The vertical singlet–triplet gap of sulfamide, by partitioning

Sulfamide, H₄N₂O₂S, has the SMILES NS(N)(=O)=O, whose order numbers its heavy atoms. The conformer taken has these (x, y, z) in Å and their images under (x, y) → (−x, −y): N1 (−1.12, −0.55, 0.53), S2 (0, 0, −0.55), O4 (0.67, −1.06, −1.27), H on N1 (−2.03, −0.62, 0.07), H on N1 (−0.85, −1.44, 0.95). Ĥ is the Coulomb Hamiltonian of 32 electrons (18 more are frozen) in 17 orbitals: 6a² 5b² 7a² 6b² 8a² 7b² 9a² 8b² 10a² 9b² 11a² 10b² 12a² 11b² 13a² 12b² of Hartree–Fock (RHF) in cc-pVDZ, and the lowest of the 8 virtual combinations closest to the STO-3G space. Its rounded integrals define a finite-basis problem, not the continuum one. Energies are in mEh, with totals counted from E(RHF) = −658.402 Eh. The Fock levels are 6a −1485 (40% on S2), 5b −1350, 7a −1244, 6b −1208, 8a −876 (23% on S2), 7b −750, 9a −729 (26% on H), 8b −696, 10a −686, 9b −629, 11a −541, 10b −529, 12a −505, 11b −474, 13a −470, 12b −440 and 14a 383 (37% on S2). Percentages are uncertified weights of orbitals on atoms (all H together) and, below, of vectors in excitations i → a of the RHF determinant (only the largest are listed). The active orbitals are then relaxed to minimize the mean energy of the two states below (CASSCF), and keep their names.

Bound G = E(triplet) − E(singlet) between the lowest states of each spin in these orbitals (labels in C₂), from growing sets of perturbatively selected configurations. Bounds are rounded outwards. Widths are taken from the printed bounds; other table entries, intermediate steps and diagnostics use unrounded values.

As an exception, the bounds on G come from the printed bounds on the two energies. The Ritz bound U is rounded up.

Each set starts from the heaviest configuration in its spin's lowest state, as found by an untimed diagonalization. The kept configurations give a Ritz bound U, with residual r. Replacing Ĥ's block among the others by anything smaller gives a lower bound, as a small Schur complement. Two choices are a flat floor q, and a scaled diagonal U + κ(D − U), with D each configuration's mean energy. The best q and κ are found from that whole block, and proved by Cholesky factorizations. For small r, the scaled bound is usually about U − e₂/κ, where e₂ = Σr²/(D − U) is the second-order correction.

The singlet (81 ¹A states) starts from RHF's occupations. Its largest second-order terms are 0.271 (6b² → 14a²), 0.168 (7a² → 14a²) and 0.138 (8a² → 14a²). With a residual norm of 49.91 and q = 401, the flat bound is 202.21 − √(198.79² + 49.91²) ≈ −2.8.
kept | ms | U | ‖r‖ | q | flat bound | e₂ | κ | scaled bound | state that limits κ
1 | 4 | 3.5 | 49.9 | 401 | −2.8 | 1.47 | 0.70 | 1.3 | 17% 11a 13a → 14a²
3 | 2 | 3.1 | 37.5 | 401 | −0.7 | 0.932 | 0.70 | 1.6 | 17% 11a 13a → 14a²
6 | 2 | 2.80 | 30.3 | 401 | 0.42 | 0.647 | 0.74 | 1.91 | 18% 11b 12b → 14a²
12 | 2 | 2.64 | 26.6 | 402 | 0.82 | 0.465 | 0.76 | 2.01 | 21% 11a 13a → 14a²
22 | 2 | 2.43 | 19.1 | 412 | 1.50 | 0.238 | 0.76 | 2.10 | 22% 11a 13a → 14a²
36 | 3 | 2.29 | 12.8 | 628 | 2.01 | 0.0924 | 0.80 | 2.16 | 18% 9b 12b → 14a²
With 22 kept, the scaled bound is 0.097 under the uncertified 2.197, and the flat one 0.70.

The triplet (72 ³B states) starts from 12b → 14a. Its largest second-order terms are 8.76 (10b → 14a), 5.33 (11b → 14a) and 1.12 (8b → 14a). With a residual norm of 64.16 and q = 432, the flat bound is 404.35 − √(27.65² + 64.16²) ≈ 334.4.
kept | ms | U | ‖r‖ | q | flat bound | e₂ | κ | scaled bound | state that limits κ
1 | 3 | 376.7 | 64.2 | 432 | 334.4 | 18.8 | 0.62 | 354.4 | 20% 13a 12b → 14a²
3 | 2 | 364.7 | 57.5 | 566 | 349.3 | 5.09 | 0.63 | 356.7 | 24% 13a 12b → 14a²
6 | 2 | 362.3 | 50.2 | 663 | 354.0 | 2.57 | 0.65 | 358.3 | 23% 12a 12b → 14a²
11 | 2 | 361.0 | 33.3 | 732 | 357.9 | 1.13 | 0.71 | 359.3 | 30% 11b 13a → 14a²
20 | 2 | 360.19 | 20.9 | 754 | 359.05 | 0.435 | 0.76 | 359.60 | 20% 10a 12b → 14a²
32 | 2 | 359.85 | 10.8 | 947 | 359.64 | 0.109 | 0.78 | 359.70 | 27% 10a 12b → 14a²
With 20 kept, the scaled bound is 0.13 under the uncertified 359.734, and the flat one 0.68. Plain U − e₂ is no bound: with 11 kept it gives 359.87, above that 359.734. Ignoring the signs outside the kept 20, as Gershgorin's discs do, would cut κ from 0.76 to 0.37.

Factorizations show that no other symmetry of either spin in this space falls below its bound. Row by row, with the better lower bound, G lies in [350.9, 375.4], [353.6, 363.1], [355.50, 360.39], [356.66, 358.99], [357.17, 358.09] and [357.41, 357.69]. The last is [9.7256, 9.7333] eV, with a width of 0.078% of the uncertified |G| = 357.5 mEh. In this space the singlet is lower, as row 1 is the first to show.